A particle in a polyiamond of 28 triangles

·· ·· ▲A ·· ·· ·· ·· ··
▼B ▲C ▼D ▲E ▼F ▲G ▼H ▲I
▲J ▼K ▲L ▼M ▲N ▼O ▲P ▼Q
▼R ▲S ▼T ▲U ▼V ▲W ▼X ··
·· ▼Y ▲Z ▼a ·· ▼b ·· ··

These equilateral triangles of side 1 are joined along their common edges. Bound the lowest eigenvalue λ₁ of the continuum −∇² with hard walls. Is the uncorrected Crouzeix–Raviart level a lower bound?

Bounds are rounded outwards (lower ones down, upper ones up), and the tabulated levels μ are rounded down. Gaps and percentages come from the printed numbers.

The area is 7√3, so Faber–Krahn gives λ₁ ≥ 1.498. Along the three lattice directions, chord lengths ℓ are at most (4, 4, 4) in E, L, M, N, T, U and V; (4, 4, 3) in C, D, F, G, K, O, S and W; (4, 3, 3) in J, P, R and X. Each chord costs at least π²/ℓ², |∇ψ|² is 2/3 of the three squared derivatives' sum, and no triangle, listed or not, has a smaller Σ1/ℓ² than the first, so λ₁ ≥ (2π²/3)(1/16 + 1/16 + 1/16) ≥ 1.233.

Crouzeix–Raviart functions are linear on each triangle and match only at edge midpoints. Their lowest level μ obeys μu = 16u − 4s, where s sums u over the other edges of an edge's two triangles. By Collatz–Wielandt, the largest s/u for any positive u on the 34 inner edges bounds μ from below:

edge | u | s | s/u ≤
AD | 30 | 48 + 59 = 107 | 3.567
BC | 29 | 48 + 55 = 103 | 3.552
CD | 48 | 30 + 29 + 55 + 59 = 173 | 3.605
CK | 55 | 29 + 48 + 43 + 77 = 197 | 3.582
DE | 59 | 30 + 48 + 51 + 84 = 213 | 3.611
EF | 51 | 59 + 84 + 39 = 182 | 3.569
EM | 84 | 59 + 51 + 95 + 97 = 302 | 3.596
FG | 39 | 51 + 31 + 58 = 140 | 3.590
GH | 31 | 39 + 58 + 12 = 109 | 3.517
GO | 58 | 39 + 31 + 83 + 56 = 209 | 3.604
HI | 12 | 31 + 12 = 43 | 3.584
IQ | 12 | 12 + 28 = 40 | 3.334
JK | 43 | 55 + 21 + 77 = 153 | 3.559
JR | 21 | 43 + 31 = 74 | 3.524
KL | 77 | 55 + 43 + 95 + 85 = 278 | 3.611
LM | 95 | 84 + 77 + 85 + 97 = 343 | 3.611
LT | 85 | 77 + 95 + 61 + 74 = 307 | 3.612
MN | 97 | 84 + 95 + 83 + 88 = 350 | 3.609
NO | 83 | 58 + 97 + 88 + 56 = 299 | 3.603
NV | 88 | 97 + 83 + 75 + 62 = 317 | 3.603
OP | 56 | 58 + 83 + 28 + 33 = 202 | 3.608
PQ | 28 | 12 + 56 + 33 = 101 | 3.608
PX | 33 | 56 + 28 + 34 = 118 | 3.576
RS | 31 | 21 + 61 + 30 = 112 | 3.613
ST | 61 | 85 + 31 + 30 + 74 = 220 | 3.607
SY | 30 | 31 + 61 + 14 = 106 | 3.534
TU | 74 | 85 + 61 + 75 + 46 = 267 | 3.609
UV | 75 | 88 + 74 + 46 + 62 = 270 | 3.600
Ua | 46 | 74 + 75 + 17 = 166 | 3.609
VW | 62 | 88 + 75 + 34 + 27 = 224 | 3.613
WX | 34 | 33 + 62 + 27 = 122 | 3.589
Wb | 27 | 62 + 34 = 96 | 3.556
YZ | 14 | 30 + 17 = 47 | 3.358
Za | 17 | 46 + 14 = 60 | 3.530

So μ ≥ 16 − 4×112/31 = 48/31, from RS and VW. Liu's bound 1/λ₁ ≤ 1/μ + (0.1893h)² allows for what such functions miss on triangles of side h. With h = 1 it gives λ₁ ≥ 1.466. From above, take a continuous piecewise linear ψ with these values on the lattice with h = 1/2, where dots lie on the wall:

             ·
           ·   ·
 ·   ·   ·   3   ·   ·   ·   ·   ·
   ·   3   8  10  10   8   6   3   ·
     ·   9  15  17  16  13   8   3   ·
   ·   8  15  20  20  17  12   6   ·
 ·   5  12  18  19  17  13   7   ·
   ·   7  13  15  13  10   6   ·
     ·   6   9   8   ·   3   ·
       ·   4   4   ·   ·   ·
         ·   ·   ·       ·

With Σψ² = 5373 and Σψψ′ = 14269 over neighbouring pairs, λ₁ ≤ 32(16119 − 14269)/(16119 + 14269) ≤ 1.949. On finer meshes, the same two methods give:

h | edges | μ | lower | upper | gap/upper | time
1/2 | 152 | 1.738 | 1.711 | 1.941 | 12% | 8 ms
1/4 | 640 | 1.7884 | 1.7812 | 1.8597 | 4.2% | 20 ms
1/8 | 2624 | 1.8073 | 1.8054 | 1.8338 | 1.5% | 40 ms
1/16 | 10624 | 1.81458 | 1.8141 | 1.8248 | 0.59% | 0.5 s (also bounding λ₂ to λ₅)

Given λ₂ ≥ 3.79 from the last mesh, Lehmann–Goerisch with 2137 quartic functions narrows this to 1.819382 ≤ λ₁ ≤ 1.819424.

At h = 1, μ ≈ 1.603. With λ₁ ≈ 1.8194, and from h = 1 to 1/16, μ/λ₁ − 1 is −12%, −4.5%, −1.7%, −0.67% and −0.26%. So μ isn't seen to exceed λ₁ on these meshes, though only Liu's term guarantees a bound. That term accounts for 25% of the slack at h = 1/2 and 9.1% at 1/16.